Order of two Bloch levels at k = (1, 0, 0) in a base-centred orthorhombic lattice with space group Ccc2

A particle in the infinite continuum has H = −∇² + V, with

V = −C₁ − 0.6 C₂ − 0.8 C₃
C₁ = cos x cos y
C₂ = sin x sin y sin z
C₃ = sin 2x sin 2y cos z

The coordinates are the phases bᵢ·r of the conventional cell's reciprocal basis, so ∇² = ∂x² + 1.5∂y² + 2∂z², with energies in units of ħ²b₁²/2m. Reciprocal vectors G = (h, j, l) have integer entries with h + j even, and |G|² = h² + 1.5j² + 2l².

At Bloch vector k = (1, 0, 0), sector A is even under (x, y, z) → (−x, y, z + π) and (x, −y, z + π). Sector B is odd under (−x, y, z + π) and (−x, −y, z). Bound their lowest levels, E_A and E_B, and Δ = E_B − E_A.

Bounds are rounded outwards (lower ones down, upper ones up). Percentages, and bounds on Δ for this V, come from the printed numbers.

Term by term V ≥ −(1×1 + 0.6×1 + 0.8×1) = −2.4, and subdividing the cell proves V ≥ v = −1.41.

Sector A has symmetrized waves of kinetic energy 1, 1.5, 5.5, …, of which ten are needed.

function | kinetic energy t | mean square
f₁ = cos x | 1 | 1/2
f₂ = cos y | 1.5 | 1/2
f₃ = cos 2x cos y | 5.5 | 1/4
f₄ = cos x cos 2y | 7 | 1/4
f₅ = sin 2x sin y cos z | 7.5 | 1/8
f₆ = sin 2x sin y sin z | 7.5 | 1/8
f₇ = sin x sin 2y cos z | 9 | 1/8
f₈ = sin x sin 2y sin z | 9 | 1/8
f₉ = sin 3x sin 2y cos z | 17 | 1/8
f₁₀ = sin 2x sin 3y cos z | 19.5 | 1/8

C₁f₁ = (1/2) f₂ + (1/2) f₃
C₂f₁ = (1/2) f₆
C₃f₁ = (1/2) f₇ + (1/2) f₉
Vf₁ = −0.5 f₂ − 0.5 f₃ − 0.3 f₆ − 0.4 f₇ − 0.4 f₉
C₁f₂ = (1/2) f₁ + (1/2) f₄
C₂f₂ = (1/2) f₈
C₃f₂ = (1/2) f₅ + (1/2) f₁₀
Vf₂ = −0.5 f₁ − 0.5 f₄ − 0.4 f₅ − 0.3 f₈ − 0.4 f₁₀

So f₁ has energy θ = 1, and squared couplings (after normalization) w₂ = 0.5² = 0.25, w₃ = 0.5²/2 = 0.125, w₆ = 0.3²/4 = 0.0225, w₇ = 0.4²/4 = 0.04 and w₉ = 0.4²/4 = 0.04. Orthogonal to f₁ and f₂, H ≥ t + v ≥ 5.5 − 1.41 = 4.09. So E = 0.64 is a lower bound if the Schur complement of H − E on f₁ and f₂ is nonnegative. Each other function lowers that by at most the product of its couplings over t + v − E, which leaves 1/2 × [[a, b], [b, c]], with
a = 0.36 − 0.125/3.45 − 0.0225/5.45 − 0.04/6.95 − 0.04/14.95 ≥ 0.311
c = 0.86 − 0.125/4.95 − 0.04/5.45 − 0.0225/6.95 − 0.04/17.45 ≥ 0.821
b = −0.5
As a > 0 and ac ≥ b², E_A ≥ 0.64. From above, f₁ + u f₂ has energy (1 − u + 1.5 u²)/(1 + u²), and u = 0.62 gives E_A ≤ 0.70.

Sector B starts at t = 1, 3.5, 3.5, …, of which 15 are needed.

function | t | mean square
g₁ = sin x | 1 | 1/2
g₂ = sin y sin z | 3.5 | 1/4
g₃ = sin y cos z | 3.5 | 1/4
g₄ = sin 2x cos y | 5.5 | 1/4
g₅ = sin x cos 2y | 7 | 1/4
g₆ = cos 2x sin y sin z | 7.5 | 1/8
g₇ = sin 3x | 9 | 1/2
g₈ = cos x sin 2y sin z | 9 | 1/8
g₉ = cos x sin 2y cos z | 9 | 1/8
g₁₀ = sin 3x cos 2y | 15 | 1/4
g₁₁ = sin 3y cos z | 15.5 | 1/4
g₁₂ = cos 3x sin 2y sin z | 17 | 1/8
g₁₃ = cos 3x sin 2y cos z | 17 | 1/8
g₁₄ = cos 4x sin y cos z | 19.5 | 1/8
g₁₅ = cos 4x sin 3y cos z | 31.5 | 1/8

C₁g₁ = (1/2) g₄
C₂g₁ = (1/2) g₂ − (1/2) g₆
C₃g₁ = (1/2) g₉ − (1/2) g₁₃
Vg₁ = −0.3 g₂ − 0.5 g₄ + 0.3 g₆ − 0.4 g₉ + 0.4 g₁₃
C₁g₄ = (1/4) g₁ + (1/4) g₅ + (1/4) g₇ + (1/4) g₁₀
C₂g₄ = (1/4) g₈ − (1/4) g₁₂
C₃g₄ = (1/4) g₃ + (1/4) g₁₁ − (1/4) g₁₄ − (1/4) g₁₅
Vg₄ = −0.25 g₁ − 0.2 g₃ − 0.25 g₅ − 0.25 g₇ − 0.15 g₈ − 0.25 g₁₀ − 0.2 g₁₁ + 0.15 g₁₂ + 0.2 g₁₄ + 0.2 g₁₅

Here θ = 1, and w₂ = 0.3²/2 = 0.045, w₄ = 0.5²/2 = 0.125, w₆ = 0.3²/4 = 0.0225, w₉ = 0.4²/4 = 0.04 and w₁₃ = 0.4²/4 = 0.04. Keeping g₁ and g₄, with E = 0.9206 below 3.5 − 1.41:
a = 0.0794 − 0.045/1.1694 − 0.0225/5.1694 − 0.04/6.6694 − 0.04/14.6694 ≥ 0.02784
c = 2.2897 − 0.02/1.1694 − 0.03125/4.6694 − 0.068125/6.6694 − 0.03125/12.6694 − 0.02/13.1694 − 0.005625/14.6694 − 0.01/17.1694 − 0.01/29.1694 ≥ 2.25039
b = −0.25
As a > 0 and ac ≥ b², E_B ≥ 0.9206. From above, g₁ + u g₄ has energy (1 − 0.5 u + 2.75 u²)/(1 + 0.5 u²), and u = 0.11 gives E_B ≤ 0.9724.

So far 0.2206 ≤ Δ ≤ 0.3324, which already puts A lower. Now let P project on a sector's n functions of least kinetic energy, listed above or not. Ritz's upper bound ignores the rest. Schur's lower bound keeps the couplings to them, but lowers V to −1.41 among them. Aronszajn's lowers W = V + 1.41 ≥ 0 to WP(PWP)⁻¹PW, and also bounds the second level, which Temple's inequality needs.

sector | n | Ritz (upper) | Schur | Aronszajn | Temple | (upper − best lower)/splitting | time
A | 1 | 1.00 | −0.14 | 0.01 | −1.48 | 343% | 5 ms
A | 3 | 0.673 | 0.651 | 0.652 | 0.542 | 7.3% | 4 ms
A | 11 | 0.6577 | 0.6548 | 0.6549 | 0.6188 | 0.97% | 6 ms
A | 25 | 0.65576 | 0.65501 | 0.65502 | 0.64406 | 0.26% | 8 ms
A | 60 | 0.6550710 | 0.6550692 | 0.6550692 | 0.6550178 | 0.00062% | 18 ms
B | 1 | 1.000 | 0.909 | 0.914 | 0.749 | 30% | 4 ms
B | 3 | 0.983 | 0.929 | 0.931 | 0.888 | 18% | 5 ms
B | 7 | 0.9514 | 0.9421 | 0.9423 | 0.9179 | 3.2% | 5 ms
B | 17 | 0.9460 | 0.9432 | 0.9432 | 0.9297 | 0.97% | 7 ms
B | 39 | 0.943463 | 0.943444 | 0.943444 | 0.943271 | 0.0066% | 10 ms
B | 86 | 0.94344575 | 0.94344564 | 0.94344564 | 0.94344375 | 3.8×10⁻⁵% | 25 ms

Hence 0.28837464 ≤ Δ ≤ 0.28837655, and A is lower. Among all the levels at this k (uncertified), E_A is band 1 and E_B is band 2.

First-order perturbation theory gives Δ = 0, missing the splitting. Second order gives 1 − 0.25/0.5 − 0.125/4.5 − 0.0225/6.5 − 0.04/8 − 0.04/16 ≈ 0.46126 for A, which is provably too low, by about 67% of |Δ|. For B it gives 1 − 0.045/2.5 − 0.125/4.5 − 0.0225/6.5 − 0.04/8 − 0.04/16 ≈ 0.94326, which is provably too low, by about 0.064% of |Δ|.

By Hellmann–Feynman, ⟨C⟩ is a level's slope in that term's amplitude. Every term has mean 0 in f₁ and g₁. The means in the converged states are uncertified, and the last column is proved.

term | mean in state A | in state B | Δ without the term
C₁ | 0.49 | 0.06 | [−0.0179, −0.0178]
C₂ | 0.01 | 0.07 | [0.306, 0.307]
C₃ | 0.02 | 0.02 | [0.288, 0.289]

Removing C₁ reverses the order.